11 repelling beads joined by 14 springs

Classical beads a to k move in three dimensions. Each of the springs ab, ak, bc, cd, cf, ck, de, dg, ef, eh, ej, fg, hi, ij has the energy r²/2, and each of the 55 pairs of beads adds 1/r, r being their distance. Springs can cross. Enclose the lowest energy E₀.

Bounds are rounded outwards (lower ones down, upper ones up), the best c down, and energies in other dimensions up. Unless stated otherwise, gaps come from the printed bounds.

For any w > 0, 1/r ≥ m(w) − wr²/2 with m = (3/2)w^(1/3), and equality at w = 1/r³. Giving each pair a weight w leaves Σ m(w) plus a quadratic form in the positions, with the matrix Ω = L − L(w), where L is the springs' graph Laplacian and L(w) that of the weights. So Ω ⪰ 0 proves E₀ ≥ Σ m(w).

Equal weights. The degrees are 2, 2, 4, 3, 4, 3, 2, 2, 2, 2, 2, and det(λ − L) = λ(λ − 2)²(λ − 3)(λ³ − 8λ² + 16λ − 4)(λ⁴ − 13λ³ + 56λ² − 92λ + 44). Its lowest nonzero root, 0.2907, must cover the eigenvalue 11w of L(w), so w = 0.02642 (rounded down) and E₀ ≥ 24.57.

Paths. There are 14, 16, 12, 8, 4, 1 pairs at graph distances D = 1, 2, 3, 4, 5, 6. Try w = c/D³. By Cauchy–Schwarz a pair's r² is at most D times the sum of r² along a shortest path, so it loads each spring there by c/D², shared equally among such paths. The loads, divided by c, are
cd cf de ef: 1 + (10/3)/4 + 4/9 + (7/2)/16 + 2/25 + (1/2)/36 = 2.5904
bc ck eh ej: 1 + 3/4 + 3/9 + 3/16 + 2/25 + (1/2)/36 = 2.3647
dg fg: 1 + (4/3)/4 + 2/9 + 1/16 = 1.6181
ab ak hi ij: 1 + 1/4 + 1/9 + 1/16 + 1/25 + (1/2)/36 = 1.4775
Loads up to 1 keep Ω ⪰ 0, so c ≈ 0.3860. The unrounded c gives m ≈ 1.0922, 0.5461, 0.3641, 0.2730, 0.2184, 0.1820 and E₀ ≥ 31.63. Testing Ω directly allows c = 0.4495, for 33.28.

Free weights. E is convex in the Gram matrix of the beads, so its minimum in 10 dimensions is easy to find, and its unrounded distances give the best w, here rounded down.
pairs | D | r | w | m | r in 3D
ab ak hi ij | 1 | 1.132 | 0.689 | 1.3248 | 1.13
bc ck eh ej | 1 | 1.408 | 0.358 | 1.0651 | 1.41
cd cf de ef | 1 | 1.479 | 0.308 | 1.0130 | 1.48
dg fg | 1 | 1.149 | 0.659 | 1.3053 | 1.15
ac ei | 2 | 2.134 | 0.102 | 0.7008 | 2.14
bd bf dh dj dk fh fj fk | 2 | 2.747 | 0.0482 | 0.5459 | 2.61–2.88
bk hj | 2 | 1.365 | 0.392 | 1.0978 | 1.36
ce | 2 | 2.644 | 0.0541 | 0.5673 | 2.65
cg eg | 2 | 1.908 | 0.143 | 0.7844 | 1.91
df | 2 | 1.104 | 0.742 | 1.3580 | 1.10
ad af di fi | 3 | 3.549 | 0.0223 | 0.4222 | 3.55
be ch cj ek | 3 | 3.910 | 0.0167 | 0.3834 | 3.92
bg gh gj gk | 3 | 3.097 | 0.0336 | 0.4840 | 3.10
ae ci | 4 | 4.744 | 0.00936 | 0.3161 | 4.75
ag gi | 4 | 3.881 | 0.0171 | 0.3864 | 3.89
bh bj hk jk | 4 | 5.126 | 0.00742 | 0.2926 | 5.04–5.22
ah aj bi ik | 5 | 5.956 | 0.00473 | 0.2518 | 5.97
ai | 6 | 6.791 | 0.00319 | 0.2208 | 6.80
Ω has the diagonal 0.436, 0.395, 2.326, 0.746, 2.326, 0.746, 0.227, 0.395, 0.436, 0.395, 0.395, and exact elimination finds only the positive pivots 0.436, 0.173, 0.429, 0.170, 0.469, 0.007, 0.008, 0.03, 0.005, 0.0008. So E₀ ≥ 36.642. Weights of 14 digits (0.01 s) give 36.665, and with the best of 150 descents in 3D,
36.665 ≤ E₀ ≤ 36.677.

Relative to the upper bound, the gap is 33% with equal weights, 14% with paths, 9.3% with the best c and 0.033% with free weights. The relaxed optimum spans 5 dimensions (numerically), with Σx² = 51.9, 3.02, 0.932, 0.932, 0.610 along its principal axes. The trial has Σx² = 52.1, 3.03, 2.45. Of the gap, from unrounded values, under 0.1% is the quadratic form Ω, and the tangents lose over 99.9%, led by the rows of bd (95.4%) and bh (3.2%). The best energies found in 1D (41.276) and in 2D (37.104) obey the same bound.